Be₂⁷⁺ at a bond length of 3, lowest δu state: finding a lower bound with a short, complete proof

An electron moves around two fixed nuclei on the z axis: A, of charge 4, at z = −1.5, and B, of charge 4, at z = 1.5. Its distances are a from A and b from B. E is the lowest level with angular momentum 2 about the z axis that is odd in z. In atomic units, without the constant Coulomb energy between A and B,
  H = −∇²/2 + V, with V = −4/a − 4/b.
A large variational calculation gives a computed E, which guides the searches but is not used in the proofs. The task is to prove a lower bound without a basis set, and to find an upper bound.

The configurations are |a − b| ≤ 3 ≤ a + b. Let c = (a² + b² − 9)/(2ab), the cosine of the angle between the directions to A and B. Also z = (a² − b²)/6. The lowest state is unique and has no nodes beyond those that its symmetry forces, so it is χ times a function of a and b that is symmetric in a and b, where χ = (x + iy)²z. As ∇²χ = 0, ∇²(χf) = χΔf, where Δf = ∇²f + 2∇χ·∇f/χ. Then
  |∇a|² = 1, |∇b|² = 1, ∇a·∇b = c, Δa = 3/(az) + 8/a, Δb = 8/b − 3/(bz).

The local energy of φ = χ exp(−S) is
  W = Hφ/φ = V + ΔS/2 − |∇S|²/2.
For any state ψ of this form, integration by parts gives ⟨ψ|H − W|ψ⟩ = ∫|∇ψ − ψ∇φ/φ|²/2 ≥ 0, so E ≥ inf W (Barta's inequality). Here S must be finite inside the region. It may have cusps, but no kink across a surface, which would add a delta function to W. To be checked by hand, the proof must be short, so allow at most 30 terms in the numerator of W minus a constant, as one fraction in a and b. Limits are for ε → 0⁺. Proved bounds are rounded outwards, the window comes from the printed bounds, and its percentage is rounded up.

A beam search adds simple terms to S one at a time, within that limit, with constants sized from the variational calculation. At each step it keeps up to three forms of S, judged by their gap to the computed E and the length of the numerator, and in all it tries about 25. The steps below retrace the start of the winning form, and show in hindsight that all but the last fall short of the final bound. Each new term is compared with others that are picked afterwards, from those that do clearly worse, or from the best few of those that are too long for the search.

Start with S = α(a + b), for which
  W = 3α/(2az) − 3α/(2bz) + 4(α − 1)/a + 4(α − 1)/b − α² − α²c.
A search over simple configurations finds a few that bound inf W from above.
  At a = 3 + ε, b = ε (at B), εW tends to C₁ = 3α − 4, which must not be negative.
  At a = 1/ε + 3, b = 1/ε (far away, on the axis, on the side of B), W tends to W₁ = −2α².
So inf W ≤ W₁ + 2C₁ = −2α² + 6α − 8 = −7/2 − (2α − 3)²/2. Whatever the coefficients, that is at most −3.5.

Some candidates for a term βf, with all the coefficients optimized (computed):
  f | terms in the numerator | best β | inf W
  ln(a + b) | 15 | 0.75 | −2.49
  (a − b)² | 16 | −0.058 | −2.03
  ab/(10 + ab) | 44 | 3.3 | −2.12
  a² + b² | 19 | no gain (meaning under about 1% of what is left to gain)
  ab | 19 | no gain
  ab/(3 + a + b) | 28 | 1.2 | −2.15
Another candidate within the limit, ln(5 + a) + ln(5 + b), does better at this step. But the winning form has f = (a − b)², for which Δf = 6a/(bz) − 6b/(az) + 36 − 16a/b − 16b/a − 4c, so that S = α(a + b) + β(a − b)².
The winning form has one more term, ln(a + b), which raises inf W to about −1.8340 (computed). But no short proof is found beyond this step, so stop here.
This step's optimum has α ≈ 1.01 and β ≈ −0.0581. To leave room to round the coefficients, aim for E ≥ −2.06.

Round the coefficients to fractions one at a time, optimizing the rest again. Repeat with larger denominators, and keep the shortest proof found. With S = 101(a + b)/100 − 3(a − b)²/50,
  ∂S/∂a = 101/100 − 3(a − b)/25
  ∂S/∂b = 101/100 + 3(a − b)/25
  ΔS = 303/(100az) − 303/(100bz) − 9a/(25bz) + 202/(25a) + 9b/(25az) + 202/(25b) − 54/25 + 24a/(25b) + 24b/(25a) + 6c/25
Multiply W + 2.06 by D = 20000ab(a + b), which is positive, one part at a time:
  D(V + 2.06) = −80000a² − 160000ab − 80000b² + 41200a²b + 41200ab²
  DΔS/2 = −181800 − 32400a − 32400b + 80800a² + 161600ab + 80800b² + 10800a³ − 10800a²b − 10800ab² + 10800b³
  D|∇S|²/2 = ab(101 − 12a + 12b)²(a + b) + (101 + 12a − 12b)(101 − 12a + 12b)(a + b)(−9 + a² + b²) + ab(101 + 12a − 12b)²(a + b)
    = −91809a − 91809b + 11497a³ + 29307a²b + 29307ab² + 11497b³ − 144a⁵ + 432a⁴b − 288a³b² − 288a²b³ + 432ab⁴ − 144b⁵
  N = D(W + 2.06) = −181800 + 59409a + 59409b + 800a² + 1600ab + 800b² − 697a³ + 1093a²b + 1093ab² − 697b³ + 144a⁵ − 432a⁴b + 288a³b² + 288a²b³ − 432ab⁴ + 144b⁵
Take out squares, and factors that can't be negative in any configuration:
  N = 130(2 − a² + 2ab − b²)²(a + b) + 10(a² + b²)(b − a)²(−3 + a + b) + (60600 + 633a + 580b + 49a² + 80b²)(−3 + a + b) + (28ab + 102b² + a³ + 8b³)(3 + a − b)²/2 + b(3 + a − b)(3 − a + b)(48a² + 49ab + b²)/2 + (3 − a + b)²(40a + 96a² + 8ab + 7a³ + ab² + b³)/2 + 8a + 29b + 2a² + 105ab + b² + 6a³ + 2ab² + 4b³
In the final forms, every term is a product of squares and of factors that are nonnegative in the allowed ranges, so W ≥ −2.06 everywhere, and E ≥ −2.06.

For an upper bound, try ψ = χP exp(−S), with S = α(a + b) and P a polynomial. With the parameters optimized (computed), a constant polynomial gives −1.813.
For one more term in it, eight candidates are tried. The best, and a few of those that do clearly worse, would give:
  a² + b²: −1.820
  ab: −1.814
  (a − b)²: −1.825
  (a − b)⁴: −1.823
Keep (a − b)².

Take S = 22(a + b)/23 and P = 14 + (a − b)². By the variational principle E ≤ ⟨WP² + |∇P|²/2⟩/⟨P²⟩, where ⟨X⟩ is the mean of X with weight |χ|² exp(−2S). Here
  W = V + ΔS/2 − |∇S|²/2 = 33/(23az) − 33/(23bz) − 4/(23a) − 4/(23b) − 484(1 + c)/529
  P² = 196 + 28a² − 56ab + 28b² + a⁴ − 4a³b + 6a²b² − 4ab³ + b⁴
  |∇P|²/2 = 4a² − 8ab + 4b² − 4a²c + 8abc − 4b²c
Put a = 1.5(λ + μ) and b = 1.5(λ − μ). The volume element times |χ|² is proportional to λ²μ²(1 − μ²)²(λ² − 1)²(λ² − μ²), with μ from −1 to 1 and λ from 1 to ∞. Every integrand is then a polynomial times exp(−kλ), and the integrals Aₙ of λⁿ exp(−kλ) obey Aₙ = A₀ + nAₙ₋₁/k.
With the exact means, ⟨P²⟩ ≈ 287.90 and ⟨WP² + |∇P|²/2⟩ ≈ −525.26, which proves E ≤ −1.824.

Together, −2.06 ≤ E ≤ −1.824, a window of 0.236. The continuum for this symmetry starts at 0, so the state is bound, and the window is at most 13% of its binding energy.